A lower bound worked in full for sulfine (H₂CSO) with S–O at 2.2 Å, (4e, 4o)

The model geometry is planar Cs, with these bond lengths in Å: C–S 1.62; S–O 1.49; C–H1 1.09; C–H2 1.09. Angles: O–S–C 115°, H1–C–S 117°, H2–C–S 123°. Dihedral: H1–C–S–O 180°. From there S–O is set to 2.2 Å, the pieces moving rigidly. H is the Coulomb Hamiltonian of 4 electrons in the 4 natural orbitals of a ¹A′ CASSCF/cc-pVDZ solution, with 14 inner orbitals (12 a′, 2 a″) kept full.

Orbitals (Cs labels; main atomic weights):
1 (a′): σ(S–O); O 2p 54%, S 3p 44%
2 (a″): mixed π; O 2p 61%, C 2p 35%
3 (a″): π*(C–S, S–O); C 2p 43%, O 2p 38%
4 (a′): σ*(S–O); S 3p 49%, O 2p 45%

With E_pq = Σ_σ a†_pσ a_qσ, and leaving out the constant energy of the nuclei and inner orbitals, H = Σ h_pq E_pq + ½ Σ (pq|rs)(E_pq E_rs − δ_qr E_ps). The integrals below, rounded to whole millihartrees (mEh), define this finite model, whose lower bounds say nothing about the continuum. Those not related to them by permutation symmetry are zero.
h₁₁ = −1655, h₂₂ = −1492, h₃₃ = −1299, h₄₄ = −1477, h₁₄ = −298, h₂₃ = 429
(11|11) = 462, (22|22) = 439, (33|33) = 383, (44|44) = 496, (11|22) = 385, (11|33) = 351, (11|44) = 472, (22|33) = 397, (22|44) = 399, (33|44) = 367
(12|12) = 14, (13|13) = 10, (14|14) = 195, (23|23) = 219, (24|24) = 14, (34|34) = 13
(11|14) = 91, (11|23) = −129, (12|13) = −9, (12|24) = 11, (12|34) = −12, (13|24) = −11, (13|34) = 6, (14|22) = 119, (14|23) = −150, (14|33) = 64, (14|44) = 95, (22|23) = −127, (23|33) = −57, (23|44) = −132, (24|34) = −9

Enclose its lowest singlet energy E by a trial state and a certificate short enough to check.

Energy bounds are rounded outwards (lower ones down, upper ones up), and floors on eigenvalues and the certificate's constant are rounded down. Gaps come from the printed energies.

The determinant Φ with occupations |2200⟩ has E₀ = 2h₁₁ + 2h₂₂ + (11|11) + (22|22) + 4(11|22) − 2(12|12) = −3881. These orthogonal functions have its spin:
E₃₂²Φ/2, with coupling to Φ (23|23) = 219, lies −2h₂₂ + 2h₃₃ − (22|22) + (33|33) − 4(11|22) + 4(11|33) + 2(12|12) − 2(13|13) = 202 above it
E₄₁²Φ/2, with coupling to Φ (14|14) = 195, lies −2h₁₁ + 2h₄₄ − (11|11) + (44|44) − 4(11|22) + 4(22|44) + 2(12|12) − 2(24|24) = 446 above it
E₃₁²E₄₂²Φ/4, with coupling to Φ 0
E₃₂E₄₁Φ, with squared norm 4 and coupling to Φ −2(13|24) + 4(14|23) = −578
On Φ and these, H − E₀ has the lower triangle [0; 219, 202; 195, 0, 446; 0, 195, 219, 650; −578, −576, −576, −578, 2870]. The coefficients 1, −0.56, −0.33, 0.24, 0.06 give E ≤ −3881 − 325.8866/1.4945 ≤ −4099.05. Full CI, which is numerically exact, gives E ≤ −4110.688, so the correlation energy E₀ − E is 229.688 mEh.

On 4 electrons, H is a sum over pairs of K = (h + h′)/3 + v, where h and h′ act on the pair's two electrons and v is their repulsion. A singlet has on average 3 singlet and 3 triplet pairs. Each costs at least K's lowest eigenvalue for its spin (the D condition). The normalized pair 11 has 2×(−1655)/3 + 462 = −641.3, and 12 has (−1655 − 1492)/3 + 385 ± 14. Here are K's blocks, as rounded lower triangles, each with a floor on its eigenvalues that was proved by exact elimination.
Singlet 11, 14, 22, 23, 33, 44: [−641.3; −11.8, −377.0; 14.0, 15.6, −555.7; −12.7, −23.0, 22.6, −314.3; 10.0, 8.5, 219.0, 121.6, −483.0; 195.0, −6.1, 14.0, −12.7, 13.0, −488.7] ≥ −774.7
Singlet 12, 13, 24, 34: [−650.0; 5.0, −623.7; 30.7, −162.0, −576.7; −161.0, −29.3, 2.0, −545.3] ≥ −775.2
Triplet 12, 13, 24, 34: [−678.0; 23.0, −643.7; −8.7, 138.0, −604.7; 139.0, 41.3, 20.0, −571.3] ≥ −779.9
Triplet 14, 23: [−767.0; −1.0, −752.3] ≥ −767.1
So E ≥ −3×775.2 − 3×779.9 = −4665.3, a gap of 241% of the correlation energy.

Holes give the Q condition. The full shell has the Fock elements F₁₁ = −1655 + 462 + 2×385 − 14 + 2×351 − 10 + 2×472 − 195 = 1004, F₂₂ = −1492 + 439 + 2×385 − 14 + 2×397 − 219 + 2×399 − 14 = 1062, F₃₃ = −1299 + 383 + 2×351 − 10 + 2×397 − 219 + 2×367 − 13 = 1072, F₄₄ = −1477 + 496 + 2×472 − 195 + 2×399 − 14 + 2×367 − 13 = 1273, F₁₄ = 237 and F₂₃ = −259, and the energy tr(h + F) = −1512. Its 4 holes have −F for h and the same repulsion, and form 3 singlet and 3 triplet pairs.
Singlet 11, 14, 22, 23, 33, 44: [−207.3; 17.0, −92.0; 14.0, 15.6, −269.0; −12.7, −23.0, −57.5, −95.3; 10.0, 8.5, 219.0, 41.5, −331.7; 195.0, 22.6, 14.0, −12.7, 13.0, −352.7] ≥ −532.6
Singlet 12, 13, 24, 34: [−289.7; −51.7, −331.0; 51.0, −162.0, −365.3; −161.0, −9.0, −54.7, −401.7] ≥ −551.2
Triplet 12, 13, 24, 34: [−317.7; −33.7, −351.0; −29.0, 138.0, −393.3; 139.0, 21.0, −36.7, −427.7] ≥ −552.9
Triplet 14, 23: [−482.0; −1.0, −533.3] ≥ −533.4
So E ≥ −1512 − 3×551.2 − 3×552.9 = −4824.3, a gap of 311%.

Subtracting squares first does better. Let γ_pq = ⟨E_pq⟩ and Γ_pq,rs = Σ_στ ⟨a†_pσ a†_qτ a_sτ a_rσ⟩ = Γ_qp,sr = Γ_rs,pq in a real state, so that ⟨H⟩ = Σ h_pq γ_pq + ½ Σ (pr|qs) Γ_pq,rs. ‖B‖² is ⟨B†B⟩ summed over any spin components, P†_pq = a†_p↑a†_q↓ + a†_q↑a†_p↓ (one term if p = q), T†_pq creates a normalized triplet pair, and σ_pq = a†_p σ a_q with Pauli's matrices.
s₁ = ‖E₁₄ − 0.72E₂₃ − 0.7E₃₂ + 0.41E₄₁‖² = 0.1681γ₁₁ + 0.49γ₂₂ + 0.5184γ₃₃ + γ₄₄ + 1.1681Γ₁₄,₄₁ + 1.0084Γ₂₃,₃₂ + 0.82Γ₁₁,₄₄ − 1.9904Γ₁₂,₄₃ − 2.014Γ₁₃,₄₂ + 1.008Γ₂₂,₃₃
s₂ = ‖E₁₄ − 0.45E₃₃ + 0.41E₄₁ + 0.17E₂₂‖² = 0.1681γ₁₁ + 0.0289γ₂₂ + 0.2025γ₃₃ + γ₄₄ + 1.1681Γ₁₄,₄₁ + 0.0289Γ₂₂,₂₂ − 0.153Γ₂₃,₂₃ + 0.2025Γ₃₃,₃₃ + 0.82Γ₁₁,₄₄ + 0.4794Γ₁₂,₄₂ − 1.269Γ₁₃,₄₃
s₃ = ‖P†₂₂ + 0.47P†₃₃ − 0.45P†₂₃ + 0.12P†₁₄‖² = 1.6547 − 0.0144γ₁₁ − 1.2025γ₂₂ − 0.4234γ₃₃ − 0.0144γ₄₄ + 1.323γ₂₃ + 0.0144Γ₁₄,₁₄ + 0.0144Γ₁₄,₄₁ + 0.5Γ₂₂,₂₂ + 0.2025Γ₂₃,₂₃ + 0.2025Γ₂₃,₃₂ + 0.11045Γ₃₃,₃₃ + 0.24Γ₁₄,₂₂ − 0.108Γ₁₄,₂₃ − 0.108Γ₁₄,₃₂ + 0.1128Γ₁₄,₃₃ − 0.9Γ₂₂,₂₃ + 0.47Γ₂₂,₃₃ − 0.423Γ₂₃,₃₃
s₄ = ‖T†₁₄‖² = 3 − 1.5γ₁₁ − 1.5γ₄₄ + 0.5Γ₁₄,₁₄ − 0.5Γ₁₄,₄₁
s₅ = ‖P†₁₂ − 0.9P†₁₃ + 0.82P†₂₄ − 0.51P†₃₄‖² = 5.485 − 1.81γ₁₁ − 1.6724γ₂₂ − 1.0701γ₃₃ − 0.9325γ₄₄ − 2.558γ₁₄ + 2.6364γ₂₃ + Γ₁₂,₁₂ + Γ₁₂,₂₁ + 0.81Γ₁₃,₁₃ + 0.81Γ₁₃,₃₁ + 0.6724Γ₂₄,₂₄ + 0.6724Γ₂₄,₄₂ + 0.2601Γ₃₄,₃₄ + 0.2601Γ₃₄,₄₃ − 1.8Γ₁₂,₁₃ + 1.64Γ₁₂,₂₄ − 1.8Γ₁₂,₃₁ − 1.02Γ₁₂,₃₄ + 1.64Γ₁₂,₄₂ − 1.02Γ₁₂,₄₃ − 1.476Γ₁₃,₂₄ + 0.918Γ₁₃,₃₄ − 1.476Γ₁₃,₄₂ + 0.918Γ₁₃,₄₃ − 0.8364Γ₂₄,₃₄ − 0.8364Γ₂₄,₄₃
s₆ = ‖P†₁₁ + 0.33P†₄₄ − 0.32P†₂₃ + 0.17P†₂₂‖² = 1.3426 − γ₁₁ − 0.1313γ₂₂ − 0.1024γ₃₃ − 0.1089γ₄₄ + 0.1088γ₂₃ + 0.5Γ₁₁,₁₁ + 0.01445Γ₂₂,₂₂ + 0.1024Γ₂₃,₂₃ + 0.1024Γ₂₃,₃₂ + 0.05445Γ₄₄,₄₄ + 0.17Γ₁₁,₂₂ − 0.64Γ₁₁,₂₃ + 0.33Γ₁₁,₄₄ − 0.1088Γ₂₂,₂₃ + 0.0561Γ₂₂,₄₄ − 0.2112Γ₂₃,₄₄
s₇ = ‖σ₃₃ − 0.31σ₂₃‖² = 3.2883γ₃₃ − 0.1922Γ₂₃,₂₃ − 0.0961Γ₂₃,₃₂ − 3Γ₃₃,₃₃ + 1.86Γ₂₃,₃₃
s₈ = ‖P†₁₃ + 0.93P†₁₂ − 0.41P†₃₄ − 0.3P†₂₄‖² = 4.246 − 1.8649γ₁₁ − 0.9549γ₂₂ − 1.1681γ₃₃ − 0.2581γ₄₄ + 1.378γ₁₄ − 2.106γ₂₃ + 0.8649Γ₁₂,₁₂ + 0.8649Γ₁₂,₂₁ + Γ₁₃,₁₃ + Γ₁₃,₃₁ + 0.09Γ₂₄,₂₄ + 0.09Γ₂₄,₄₂ + 0.1681Γ₃₄,₃₄ + 0.1681Γ₃₄,₄₃ + 1.86Γ₁₂,₁₃ − 0.558Γ₁₂,₂₄ + 1.86Γ₁₂,₃₁ − 0.7626Γ₁₂,₃₄ − 0.558Γ₁₂,₄₂ − 0.7626Γ₁₂,₄₃ − 0.6Γ₁₃,₂₄ − 0.82Γ₁₃,₃₄ − 0.6Γ₁₃,₄₂ − 0.82Γ₁₃,₄₃ + 0.246Γ₂₄,₃₄ + 0.246Γ₂₄,₄₃

In ⟨H⟩ − 139.1s₁ − 53s₂ − 78s₃ − 48.6s₄ − 11s₅ − 48s₆ − 4s₇ − s₈, these coefficients change:
constant: −1.6547×78 − 3×48.6 − 5.485×11 − 1.3426×48 − 4.246×1 ≥ −403.9
γ₁₁: −1655 − 0.1681×139.1 − 0.1681×53 + 0.0144×78 + 1.5×48.6 + 1.81×11 + 48 + 1.8649×1 ≈ −1543.49
γ₂₂: −1492 − 0.49×139.1 − 0.0289×53 + 1.2025×78 + 1.6724×11 + 0.1313×48 + 0.9549×1 ≈ −1442.24
γ₃₃: −1299 − 0.5184×139.1 − 0.2025×53 + 0.4234×78 + 1.0701×11 + 0.1024×48 − 3.2883×4 + 1.1681×1 ≈ −1344.12
γ₄₄: −1477 − 139.1 − 53 + 0.0144×78 + 1.5×48.6 + 0.9325×11 + 0.1089×48 + 0.2581×1 ≈ −1579.33
γ₁₄: −596 + 2.558×11 − 1.378×1 = −569.24
γ₂₃: 858 − 1.323×78 − 2.6364×11 − 0.1088×48 + 2.106×1 ≈ 722.69
Γ₁₁,₁₁: 231 − 0.5×48 = 207
Γ₁₂,₁₂: 385 − 11 − 0.8649×1 ≈ 373.14
Γ₁₂,₂₁: 14 − 11 − 0.8649×1 ≈ 2.14
Γ₁₃,₁₃: 351 − 0.81×11 − 1 = 341.09
Γ₁₃,₃₁: 10 − 0.81×11 − 1 = 0.09
Γ₁₄,₁₄: 472 − 0.0144×78 − 0.5×48.6 ≈ 446.58
Γ₁₄,₄₁: 195 − 1.1681×139.1 − 1.1681×53 − 0.0144×78 + 0.5×48.6 ≈ −6.22
Γ₂₂,₂₂: 219.5 − 0.0289×53 − 0.5×78 − 0.01445×48 ≈ 178.27
Γ₂₃,₂₃: 397 + 0.153×53 − 0.2025×78 − 0.1024×48 + 0.1922×4 ≈ 385.17
Γ₂₃,₃₂: 219 − 1.0084×139.1 − 0.2025×78 − 0.1024×48 + 0.0961×4 ≈ 58.41
Γ₂₄,₂₄: 399 − 0.6724×11 − 0.09×1 ≈ 391.51
Γ₂₄,₄₂: 14 − 0.6724×11 − 0.09×1 ≈ 6.51
Γ₃₃,₃₃: 191.5 − 0.2025×53 − 0.11045×78 + 3×4 ≈ 184.15
Γ₃₄,₃₄: 367 − 0.2601×11 − 0.1681×1 ≈ 363.97
Γ₃₄,₄₃: 13 − 0.2601×11 − 0.1681×1 ≈ 9.97
Γ₄₄,₄₄: 248 − 0.05445×48 ≈ 245.39
Γ₁₁,₂₂: 14 − 0.17×48 = 5.84
Γ₁₁,₂₃: −18 + 0.64×48 = 12.72
Γ₁₁,₄₄: 195 − 0.82×139.1 − 0.82×53 − 0.33×48 ≈ 21.64
Γ₁₂,₁₃: −258 + 1.8×11 − 1.86×1 = −240.06
Γ₁₂,₂₄: 22 − 1.64×11 + 0.558×1 ≈ 4.52
Γ₁₂,₃₁: −18 + 1.8×11 − 1.86×1 = −0.06
Γ₁₂,₃₄: −22 + 1.02×11 + 0.7626×1 ≈ −10.02
Γ₁₂,₄₂: 238 − 0.4794×53 − 1.64×11 + 0.558×1 ≈ 195.11
Γ₁₂,₄₃: −300 + 1.9904×139.1 + 1.02×11 + 0.7626×1 ≈ −11.15
Γ₁₃,₂₄: −24 + 1.476×11 + 0.6×1 ≈ −7.16
Γ₁₃,₃₄: 12 − 0.918×11 + 0.82×1 ≈ 2.72
Γ₁₃,₄₂: −300 + 2.014×139.1 + 1.476×11 + 0.6×1 ≈ −3.02
Γ₁₃,₄₃: 128 + 1.269×53 − 0.918×11 + 0.82×1 ≈ 185.98
Γ₁₄,₂₂: 22 − 0.24×78 = 3.28
Γ₁₄,₂₃: −24 + 0.108×78 ≈ −15.58
Γ₁₄,₃₂: −22 + 0.108×78 ≈ −13.58
Γ₁₄,₃₃: 12 − 0.1128×78 ≈ 3.2
Γ₂₂,₂₃: −254 + 0.9×78 + 0.1088×48 ≈ −178.58
Γ₂₂,₃₃: 219 − 1.008×139.1 − 0.47×78 ≈ 42.13
Γ₂₂,₄₄: 14 − 0.0561×48 ≈ 11.31
Γ₂₃,₃₃: −114 + 0.423×78 − 1.86×4 ≈ −88.45
Γ₂₃,₄₄: −18 + 0.2112×48 ≈ −7.86
Γ₂₄,₃₄: −264 + 0.8364×11 − 0.246×1 ≈ −255.05
Γ₂₄,₄₃: −18 + 0.8364×11 − 0.246×1 ≈ −9.05
Sharing each, unrounded, among its equal moments gives new integrals, and a new K.
Singlet 11, 14, 22, 23, 33, 44: [−615.00; −5.48, −600.58; 5.84, 2.32, −604.95; 8.99, −14.58, 44.07, −485.21; 10.00, 2.26, 42.13, 107.80, −527.77; 21.64, 0.18, 11.31, −5.56, 13.00, −562.12] ≥ −624.62
Singlet 12, 13, 24, 34: [−619.98; 0.39, −621.36; 4.94, −5.09, −609.16; −10.59, −0.52, −11.60, −600.54] ≥ −624.65
Triplet 12, 13, 24, 34: [−624.25; 0.45, −621.54; −0.42, −2.07, −622.19; 0.57, 3.24, −2.55, −620.48] ≥ −624.35
Triplet 14, 23: [−588.15; −1.00, −602.02] ≥ −602.10
So E ≥ −403.9 − 3×624.65 − 3×624.35 = −4150.90, a gap of 18%, and with the short trial state −4150.90 ≤ E ≤ −4099.05.

What each square buys, with the weights optimized afresh each time:
square | E ≥ with those up to it | E ≥ with all but it
s₁ | −4303.8 | −4628
s₂ | −4285.0 | −4210.7
s₃ | −4248.1 | −4233.7
s₄ | −4193.2 | −4198.9
s₅ | −4179.0 | −4175.2
s₆ | −4164.9 | −4178.8
s₇ | −4150.7 | −4162.8
s₈ | −4150.3 | −4150.7

A semidefinite program over all squares of aa, a†a† and a†a (DQG) certifies −4118.83 (a gap of 3.5%, in 0.06 s). Adding T1 and T2′, the sums of two squares of cubic operators whose three-electron terms cancel, gives −4112.194 (a gap of 0.66%, in 0.2 s).